The anatomy of a DQG certificate for boron trifluoride (BF₃) with B–F1 at 2.6 Å, (12e, 10o)

The model geometry is planar D3h, with these bond lengths in Å: each B–F 1.31. From there B–F1 is set to 2.6 Å, the pieces moving rigidly. H is the Coulomb Hamiltonian of 12 electrons in the 10 natural orbitals of a ¹A₁ CASSCF/cc-pVDZ solution, with 10 inner orbitals (6 a₁, 4 b₂) kept full. This finite model is defined by its integrals in double precision, and its lower bounds say nothing about the continuum.

Orbitals (C2v labels; main atomic weights):
1 (b₁): F1 2pπ
2 (b₁): π(B–F2, B–F3); F2/F3 2p 84%, B 2p 15%
3 (a₂): nonbonding π; F2/F3 2p 100%
4 (a₁): σ(B–F2, B–F3); F2/F3 2p 75%, B 2s 17%
5 (b₂): σ(B–F2, B–F3); F2/F3 2p 77%, B 2p 18%
6 (a₁): σ(B–F1); F1 2p 62%, B 2p 18%
7 (a₁): σ*(B–F1); F1 2p 37%, B 2s 29%, B 2p 26%
8 (b₁): π*(B–F2, B–F3); B 2p 66%, F2/F3 2p 12%, non-valence 22%
9 (a₁): σ*(B–F2, B–F3); B 2s 25%, B 2p 24%, non-valence 31%
10 (b₂): σ*(B–F2, B–F3); B 2p 46%, F2/F3 2p 11%, non-valence 34%

The determinant Φ with occupations |2222220000⟩ lies at −322.8931 hartree. E is H's lowest singlet eigenvalue, in millihartree (mEh) from there, and −E will be called the correlation energy. Which spin and symmetry blocks of the D, Q and G conditions carry the lower bound, and which squares hold its slack?

Energy bounds are rounded outwards (lower ones down, upper ones up). The gaps and percentages that follow come from the printed numbers, except the channels' shares in Φ and Ψ, which are rounded to add up to 100%.

⟨H⟩ is linear in the one- and two-electron density matrices (the moments), so its minimum under conditions that every state obeys is a lower bound, here certified in interval arithmetic. The minimizing moments are called the optimum. With annihilators a, occupations n = a†a and their total N, ⟨B†B⟩ ≥ 0 for any linear combination B of monomials aa (D), a†a† (Q) or a†a (G). For aaa (T1) or a†aa (T2), the three-electron terms cancel in ⟨B†B + BB†⟩ ≥ 0. T2′ is ⟨B†B + CC†⟩ ≥ 0, where C is of type a†aa and B adds single annihilators to it. The moments are spin-invariant, and obey the sum rules ⟨X(N − 12)⟩ = ⟨XS_z⟩ = 0 for X = 1 or a†a. So the 12 electrons form 21 singlet and 45 triplet pairs, and the 8 holes 10 and 18. The singlet operators are P(p,q) = (a_p↑a_q↓ + a_q↑a_p↓)/√2, P(p,p) = a_p↑a_p↓ and C(p,q) = (a†_p↑a_q↑ + a†_p↓a_q↓)/√2, and the triplets are represented by R(p,q) = a_p↑a_q↑ and M(p,q) = a†_p↑a_q↓. Each condition thus splits into a singlet and a triplet channel, which are matrices with a row for each operator.

Full CI (3,564 ¹A₁ functions) gives a state Ψ with the leading weights |2222220000⟩ 0.782, |2222202000⟩ 0.190, |2221120011⟩ 0.0035, |2212120110⟩ 0.0029, |2122120101⟩ 0.0022, |2121220110⟩ 0.0019 and occupations 2.000, 1.991, 1.988, 1.984, 1.981, 1.609, 0.393, 0.021, 0.018, 0.015. Ψ proves E ≤ −195.717 and is numerically exact, so a lower bound's gap to that is its own slack. DQG gives E ≥ −206.79 in 0.8 s, a gap of 11.073 mEh, or 5.7% of the correlation energy.

The multipliers found write H − L = Σ w B†B, with L the bound and w ≥ 0 in mEh, up to the sum rules and the spin average. So in Φ the squares add up to −L = 206.79 mEh. These are the largest, with the leading terms of each normalized B (all such details are uncertified).
block | terms of B that annihilate Φ | its other terms | w | ⟨B†B⟩ in Φ | product
Q singlet A₁ | 0.66 P†(6,6) + 0.61 P†(6,7) − 0.29 P†(1,1) + … | 0.32 P†(7,7) + … | 469 | 0.10 | 46.9
G singlet A₁ | 0.40 C(6,7) − 0.34 C(4,9) − 0.33 C(5,10) + … | 0.37 C(1,1) − 0.26 C(5,5) − 0.23 C(4,4) + 0.23 C(6,6) + 0.20 C(7,6) + … | 840 | 0.045 | 37.8
G singlet A₁ | 0.57 C(5,10) + 0.52 C(4,9) + 0.32 C(2,8) + … | 0.21 C(1,1) + 0.20 C(6,6) − 0.18 C(5,5) − 0.13 C(4,4) + 0.08 C(8,2) + … | 1819 | 0.015 | 27.3
G singlet B₂ | 0.43 C(5,9) − 0.37 C(4,5) + 0.36 C(4,10) + … | −0.07 C(8,3) + 0.05 C(9,5) + 0.04 C(10,4) − 0.02 C(7,5) − 0.01 C(10,6) | 2686 | 0.0087 | 23.4
That is 65% of the sum.

In Ψ they add up to the gap, and the bound would be exact if every B annihilated Ψ. These are the largest there.
block | terms of B that annihilate Φ | its other terms | w | ⟨B†B⟩ in Ψ | product
G singlet B₂ | 0.43 C(5,9) − 0.37 C(4,5) + 0.36 C(4,10) + … | −0.07 C(8,3) + 0.05 C(9,5) + 0.04 C(10,4) − 0.02 C(7,5) − 0.01 C(10,6) | 2686 | 0.00035 | 0.940
G singlet A₁ | 0.57 C(5,10) + 0.52 C(4,9) + 0.32 C(2,8) + … | 0.21 C(1,1) + 0.20 C(6,6) − 0.18 C(5,5) − 0.13 C(4,4) + 0.08 C(8,2) + … | 1819 | 0.00034 | 0.618
G singlet B₁ | 0.69 C(7,8) − 0.39 C(9,8) − 0.35 C(4,2) + … | −0.01 C(8,4) + … | 119 | 0.0043 | 0.512
G triplet A₁ | 0.59 M(8,8) + 0.40 M(3,3) − 0.33 M(5,5) + … | −0.04 M(7,6) + 0.02 M(10,5) + 0.02 M(9,4) + 0.01 M(8,2) + … | 384 | 0.0012 | 0.461
That is 23% of the sum.

Each channel's share of those two sums, over all its squares before rounding, and the bound without it:
channel | rows | in Φ | in Ψ | E ≥ without it | factor on the gap
D singlet | 55 | 3% | 7% | −210.23 | ×1.31
D triplet | 45 | < 1% | 1% | −206.80 | ×1.00
Q singlet | 55 | 35% | 8% | −222.4 | ×2.41
Q triplet | 45 | < 1% | 5% | −209.69 | ×1.26
G singlet | 100 | 53% | 56% | −476 | ×25.3
G triplet | 100 | 9% | 23% | −214.41 | ×1.69

Without the G singlet, the optimum violates G, for example on orbitals 2 [π(B–F2, B–F3)], 3 [nonbonding π] and 9, 10 [σ*(B–F2, B–F3)]. Take B₁ = a†₂↑a₃↑ and B₂ = a†₁₀↑a₉↑.
rounded mean of | Ψ | optimum
B₁†B₁ = (1−n₂↑)n₃↑ = n₃↑ − n₂↑n₃↑ | 0.005 | 0.024
B₂†B₂ = n₉↑(1−n₁₀↑) = n₉↑ − n₉↑n₁₀↑ | 0.009 | 0.012
B₁†B₂ = a†₃↑a₂↑a†₁₀↑a₉↑ = a†₃↑a†₁₀↑a₉↑a₂↑ | 0.001 | 0.034
In the last column the cross term's size exceeds the Cauchy–Schwarz limit √(0.024×0.012) = 0.017. For B = B₁ − B₂, ⟨B†B⟩ = 0.024 + 0.012 − 2×0.034 = −0.032, against 0.012 in Ψ.

Without the Q singlet, the optimum violates Q, for example on orbitals 1 [F1 2pπ], 6 [σ(B–F1)] and 7 [σ*(B–F1)]. Take B₁ = a†₆↑a†₇↓ and B₂ = a†₁↑a†₁↓.
rounded mean of | Ψ | optimum
B₁†B₁ = (1−n₆↑)(1−n₇↓) = 1 − n₆↑ − n₇↓ + n₆↑n₇↓ | 0.001 | −0.003
B₂†B₂ = (1−n₁↑)(1−n₁↓) = 1 − n₁↑ − n₁↓ + n₁↑n₁↓ | 0.000 | −0.010
B₁†B₂ = a₇↓a₆↑a†₁↑a†₁↓ = a†₁↑a†₁↓a₇↓a₆↑ | 0.000 | −0.042
The last column's −0.010 for B₂ is already impossible, and the cross term makes it worse. For B = B₁ + B₂, ⟨B†B⟩ = −0.003 − 0.010 − 2×0.042 = −0.097, against 0.001 in Ψ.

Without the G triplet, the optimum violates G, for example on orbitals 5 [σ(B–F2, B–F3)], 6 [σ(B–F1)] and 10 [σ*(B–F2, B–F3)]. Take B₁ = a†₅↑a₁₀↓ and B₂ = a†₆↑a₆↓.
rounded mean of | Ψ | optimum
B₁†B₁ = (1−n₅↑)n₁₀↓ = n₁₀↓ − n₅↑n₁₀↓ | 0.0027 | 0.0051
B₂†B₂ = (1−n₆↑)n₆↓ = n₆↓ − n₆↑n₆↓ | 0.0006 | 0.0004
B₁†B₂ = a†₁₀↓a₅↑a†₆↑a₆↓ = −a†₆↑a†₁₀↓a₆↓a₅↑ | 0.0000 | −0.0055
In the last column the cross term's size exceeds the Cauchy–Schwarz limit √(0.0051×0.0004) = 0.0014. For B = B₁ + B₂, ⟨B†B⟩ = 0.0051 + 0.0004 − 2×0.0055 = −0.0055, against 0.0033 in Ψ.

Without the D singlet, the optimum violates D, for example on orbitals 6 [σ(B–F1)], 7 [σ*(B–F1)] and 10 [σ*(B–F2, B–F3)]. Take B₁ = a₆↓a₆↑, B₂ = a₇↓a₇↑ and B₃ = a₁₀↓a₁₀↑.
rounded mean of | Ψ | optimum
B₁†B₁ = n₆↑n₆↓ | 0.804 | 0.799
B₂†B₂ = n₇↑n₇↓ | 0.195 | 0.200
B₃†B₃ = n₁₀↑n₁₀↓ | 0.002 | 0.005
B₁†B₂ = a†₆↑a†₆↓a₇↓a₇↑ | −0.395 | −0.393
B₁†B₃ = a†₆↑a†₆↓a₁₀↓a₁₀↑ | −0.001 | −0.023
B₂†B₃ = a†₇↑a†₇↓a₁₀↓a₁₀↑ | 0.001 | −0.019
For B = B₁ + 2B₂ + 2B₃, the last column gives ⟨B†B⟩ = 0.799 + 4×0.200 + 4×0.005 − 4×0.393 − 4×0.023 − 8×0.019 = −0.197, against 0.016 in Ψ.

Without the Q triplet, the optimum violates Q, for example on orbitals 1 [F1 2pπ] and 6 [σ(B–F1)]. For B = a†₁↑a†₆↑, B†B = (1−n₁↑)(1−n₆↑) = 1 − n₁↑ − n₆↑ + n₁↑n₆↑ has the rounded mean 0.000 in Ψ, but −0.006 in that optimum.

Dropping a single symmetry block of G gives these lower bounds, and factors on the gap.
symmetry | rows | singlet | triplet
A₁ | 30 | −409 (×19.3) | −210.81 (×1.36)
A₂ | 20 | −209.66 (×1.26) | −206.86 (×1.01)
B₁ | 28 | −211.55 (×1.43) | −207.01 (×1.02)
B₂ | 22 | −356.4 (×14.5) | −211.84 (×1.46)

Adding three-index channels to DQG, one at a time:
added | rows | E ≥ | gap closed | seconds
T1 doublet | 330 | −200.76 | 54% | 2.7
T1 quartet | 120 | −203.40 | 31% | 1.5
T2′ doublet | 1010 | −195.958 | 98% | 17
T2′ quartet | 450 | −199.86 | 63% | 2.4
all four | 1910 | −195.957 | 98% | 16